Band bottom of an orthorhombic array of quantum dots with space group Pnnn

A particle in the infinite continuum has H = −∇²/(4π²) + V. The cell is spanned by perpendicular vectors of lengths 1, 0.8 and 1.25. With centres in fractional coordinates, V = −15 in balls of radius 0.16 centred at (0.05, 0.55, 0.15), (0.05, 0.95, 0.35), (0.45, 0.55, 0.35), (0.45, 0.95, 0.15), (0.55, 0.05, 0.85), (0.55, 0.45, 0.65), (0.95, 0.05, 0.65) and (0.95, 0.45, 0.85); and V = 0 elsewhere. Bound its least energy E₀.

Bounds are rounded outwards (lower ones down, upper ones up), and each term in a sum's upper bound is rounded up. Percentage widths come from the printed numbers.

The balls fill f = 8×(4π/3)×0.16³ ≈ 0.137258 of the cell. So ⟨V⟩ ≈ −2.059, its variance is σ² ≈ 26.6441, and −15 ≤ E₀ ≤ −2.05. Wave vectors are listed in the reciprocal basis, so exp(2πi G·r) is periodic for integers G = (h, j, l), and |G|² = h² + 1.5625j² + 0.64l². The ground state is periodic, and every wave but the constant has kinetic energy t = |G|² ≥ 0.64. Temple's bound fails, since 0.64 − 15 doesn't exceed ⟨V⟩. Capping all those t at 0.64 lowers H to 0.64 + V minus 0.64 times the projector on the constant. So E is a lower bound if 0.64 + V − E is positive, with harmonic mean at least 0.64. At E = −14.46 that mean is 1/(0.137258/0.1 + 0.862742/15.1) ≈ 0.699.

The Fourier coefficients are V(G) = V f F S, where F = 3(sin x − x cos x)/x³ at x = 2π|G| × radius, and S is the mean of exp(−2πi G·r) over the centres. Let w sum |V(G)|² over a set of equivalent G, so that by Parseval the w total σ². Among the first shells, it vanishes for (0, 0, 1), (1, 0, 0) and (0, 1, 0). Off the constant, H ≥ t − 15, so by the Schur complement any E below −14.36 with Σ w/(t − 15 − E) ≤ ⟨V⟩ − E is a lower bound. Try E = −14.37, with F and w calculated from unrounded values:

G | count | t | x | F | S | w | w/(t − 0.63) ≤
(1, 0, 1) | 4 | 1.64 | 1.29 | 0.844 | −0.25 | 0.7545 | 0.748
(0, 1, 1) | 4 | 2.2025 | 1.49 | 0.794 | 0.25 | 0.6688 | 0.426
(0, 0, 2) | 2 | 2.56 | 1.61 | 0.764 | −0.309 | 0.4726 | 0.245
(1, 1, 0) | 4 | 2.5625 | 1.61 | 0.764 | 0.095 | 0.09021 | 0.047
(1, 1, 1) | 8 | 3.2025 | 1.80 | 0.712 | −0.532 | 4.8537 | 1.887

The remaining 19.8043, or 74% of σ², has t ≥ 3.56 and adds at most 6.760. The total, 10.113, is under ⟨V⟩ − E ≥ 12.311, so E₀ ≥ −14.37, which beats −14.46.

In real space, cut out a ball of radius 0.198 around each dot, with a free (Neumann) wall, which can only lower the energy. These don't overlap, and H ≥ 0 between them. At E = −10.31 the radial solution sin(qr)/r has q ≈ 13.607, no node, and u′/u ≈ −15.69 at r = 0.16. The outer solution, with decay rate 20.17 and no slope at the wall, has the lower value −15.74 there. Joined, they make a positive u with Hu ≥ Eu, so E₀ ≥ −10.31, which is better than −14.37.

Now keep all waves below t = Λ, and write [g] for a function's matrix in them. Schur's bound subtracts ([V²] − [V]²)/(Λ − 15 − E) from [V]. Capping the kinetic energy at Λ replaces [V] by [1/(Λ + V − E)]⁻¹ − Λ + E, since a positive g is at least [1/g]⁻¹. Either way, E is a lower bound if t plus that matrix has no eigenvalue below E.

waves | Λ | Ritz (upper) | Schur | capped | width/(⟨V⟩ − E₀) | time
1 | 0.640 | −2.05 | −16.24 | −14.46 | 178% | 3 ms
15 | 2.56 | −3.52 | −16.31 | −12.89 | 134% | 5 ms
51 | 5.56 | −5.75 | −15.09 | −11.24 | 79% | 8 ms
143 | 10.9 | −8.32 | −12.42 | −9.89 | 22% | 27 ms
413 | 21.0 | −9.02 | −9.66 | −9.44 | 6.0% | 0.2 s
987 | 38.6 | −9.05 | −9.33 | −9.27 | 3.1% | 2.0 s

So −9.27 ≤ E₀ ≤ −9.05. The table's percentages take ⟨V⟩ − E₀ as 6.991. From 143 waves on, the width falls about as Λ^−1.6. The Ritz state has kinetic energy 4.1, and 88% of its weight in the balls, which fill 14%.

Second-order perturbation theory has Σw/t ≈ 0.4601 + 0.3037 + 0.1846 + 0.0352 + 1.5156, plus at most 5.564. Its energy, in [−10.13, −4.55], isn't placed on either side of E₀ by these bounds.

At other strengths:

V scaled by | ⟨V⟩ | capped, one wave | E₀ from 413 waves
−1 | 2.06 | 0.08 | [0.576, 0.636]
0.25 | −0.51 | −3.22 | [−0.965, −0.929]
1 | −2.06 | −14.46 | [−9.44, −9.02]
4 | −8.24 | −59.45 | [−53.3, −51.5]